Barta bounds for the 3pπ level of NeF¹⁸⁺ at R = 1.2

An electron in ℝ³ has H = −½Δ − 10/r_A − 9/r_B in atomic units, with A and B fixed 1.2 apart. With ξ = (r_A+r_B)/1.2 and η = (r_B−r_A)/1.2, 3pπ is ρe^(iφ)f(ξ)g(η), in cylindrical ρ and φ, where f has one node and g has no node. We enclose its energy E without any integral.

Bounds are rounded outwards (lower ones down, upper ones up). Gaps come from the printed bounds.

For E = −(25/18)p², 2r_Ar_B(H−E) acts on fg as the sum of
X = −(ξ²−1)∂² − 4ξ∂ + p²(ξ²−1) − 22.8ξ and Y = −(1−η²)∂² + 4η∂ + p²(1−η²) − 1.2η.
X's second eigenvalue α and Y's lowest β grow with p and cancel at 3pπ, so α + β ≥ 0 at some p proves E ≥ −(25/18)p². Barta's inequality, applied between the nodes, keeps them within the ranges of Xf/f and Yg/g for trial functions with the right numbers of nodes. These ratios have poles unless Xf and Yg vanish at the nodes.

From below, take p = 2.88, t = (ξ−1)/(ξ+1) in [0,1), and f = (ξ+1)^(1.96) e^(−2.88ξ)h(t). Then Xf/f has the term (5.76×3.96 − 22.8)ξ ≥ 0.0096, and the rest is −15.210 − 5.802t − [t(1−t)²h″ + (2 − 9.6t − 3.92t²)h′]/h. Put h = (t−0.196)exp(∫v dt) with v = ℓ + (t−0.196)(−0.02), where ℓ ≈ 0.127 has the least degree that makes Xf vanish at 0.196. That makes the rest
−5.267 − 0.083t − 0.013t² − 0.046t³ + 0.006t⁴ − 0.0004t⁵,
which runs from −5.267 at t = 0 to −5.405 at 1. Adding the ξ term's 0.0096, α ≥ −5.40.
Put g = exp(∫v dη) with v = 0.49 + 1.63η. Then Yg/g = 8.294 − 1.2η − 8.294η² − (1−η²)(1.870 + 1.597η + 2.657η²) + 4η(0.49 + 1.63η)
= 6.424 − 0.837η − 2.561η² + 1.597η³ + 2.657η⁴,
whose turning and end values are 5.760 at η = −1, 5.682 at −0.89, 6.488 at −0.15, 5.689 at 0.59 and 7.280 at 1. So β ≥ 5.68, α + β ≥ 0.28, and E ≥ −(25/18)(2.88)² ≥ −11.52. Here and below, coefficients are shown rounded, but each step and value uses the exact ones.

From above, take p = 2.8, and f = (ξ+1)^(2.07) e^(−2.8ξ)h(t). Then Xf/f has the term (5.6×4.07 − 22.8)ξ ≤ −0.008, and the rest is −15.732 − 6.355t − [t(1−t)²h″ + (2 − 9.06t − 4.14t²)h′]/h. Put h = (t−0.206)exp(∫v dt) with v = ℓ + (t−0.206)(−0.03), where ℓ ≈ 0.162 has the least degree that makes Xf vanish at 0.206. That makes the rest
−6.359 + 0.010t − 0.013t² − 0.084t³ + 0.012t⁴ − 0.0009t⁵,
whose turning and end values are −6.359 at t = 0, −6.358 at 0.16 and −6.435 at 1. Adding the ξ term's −0.008, α ≤ −6.36.
Put g = exp(∫v dη) with v = 1.1 + 0.73η. Then Yg/g = 7.84 − 1.2η − 7.84η² − (1−η²)(1.94 + 1.606η + 0.533η²) + 4η(1.1 + 0.73η)
= 5.9 + 1.594η − 3.513η² + 1.606η³ + 0.533η⁴,
whose turning and end values are −0.280 at η = −1, 6.110 at 0.29, 5.965 at 0.77 and 6.120 at 1. So β ≤ 6.12, α + β ≤ −0.24, and E ≤ −(25/18)(2.8)² ≤ −10.88.

At p = 2.88, α's floor −5.40 becomes −10.72 with the node 0.196 at 0.186, −6.61 with the node 0.196 at 0.206 and −5.30 without the coefficient −0.02. At p = 2.88, β's floor 5.68 becomes 4.99 without the coefficient 0.49 and −0.76 without the coefficient 1.63. A floor can rise here because the certificate's numbers were rounded. Without (ξ+1)^(1.96), Xf/f would fall like −11.28ξ and give no bound.

Tuning p, the nodes and the polynomials in the two exponents, of the listed degrees in t and η, gives these bounds on E. It starts from a fit to the finite-difference results below. The slack is how far the floors lie under α and β at the true p.
degrees | lower | upper | gap/(−E) | slack under α, β | time
1, 0 | −16.0 | −10.2 | 52% | 0.009, 7 | 0.1 s
1, 1 | −15.1 | −10.7 | 39% | 0.009, 6 | 0.1 s
2, 2 | −11.33 | −11.00 | 3.0% | 0.0009, 0.4 | 0.2 s
2, 3 | −11.23 | −11.11 | 1.1% | 0.0009, 0.1 | 0.1 s
3, 4 | −11.197 | −11.134 | 0.56% | 3×10⁻⁶, 0.07 | 0.1 s
4, 6 | −11.1684 | −11.1599 | 0.076% | <10⁻⁶, 0.01 | 0.1 s
5, 8 | −11.1646 | −11.1634 | 0.011% | <10⁻⁶, 0.001 | 0.2 s

Finite differences, uncertified, give E ≈ −11.1640 and α = −β ≈ −5.887, with f vanishing at t ≈ 0.202. At degree 2, the best Yg/g touches its floor at −0.89 (weight 0.13) and 0.58 (weight 0.87), the weights being the Lagrange multipliers of the search for the highest floor. As a distribution these have ⟨η⟩ = 0.39 and ⟨η²⟩ = 0.40, against the true 0.28 and 0.32.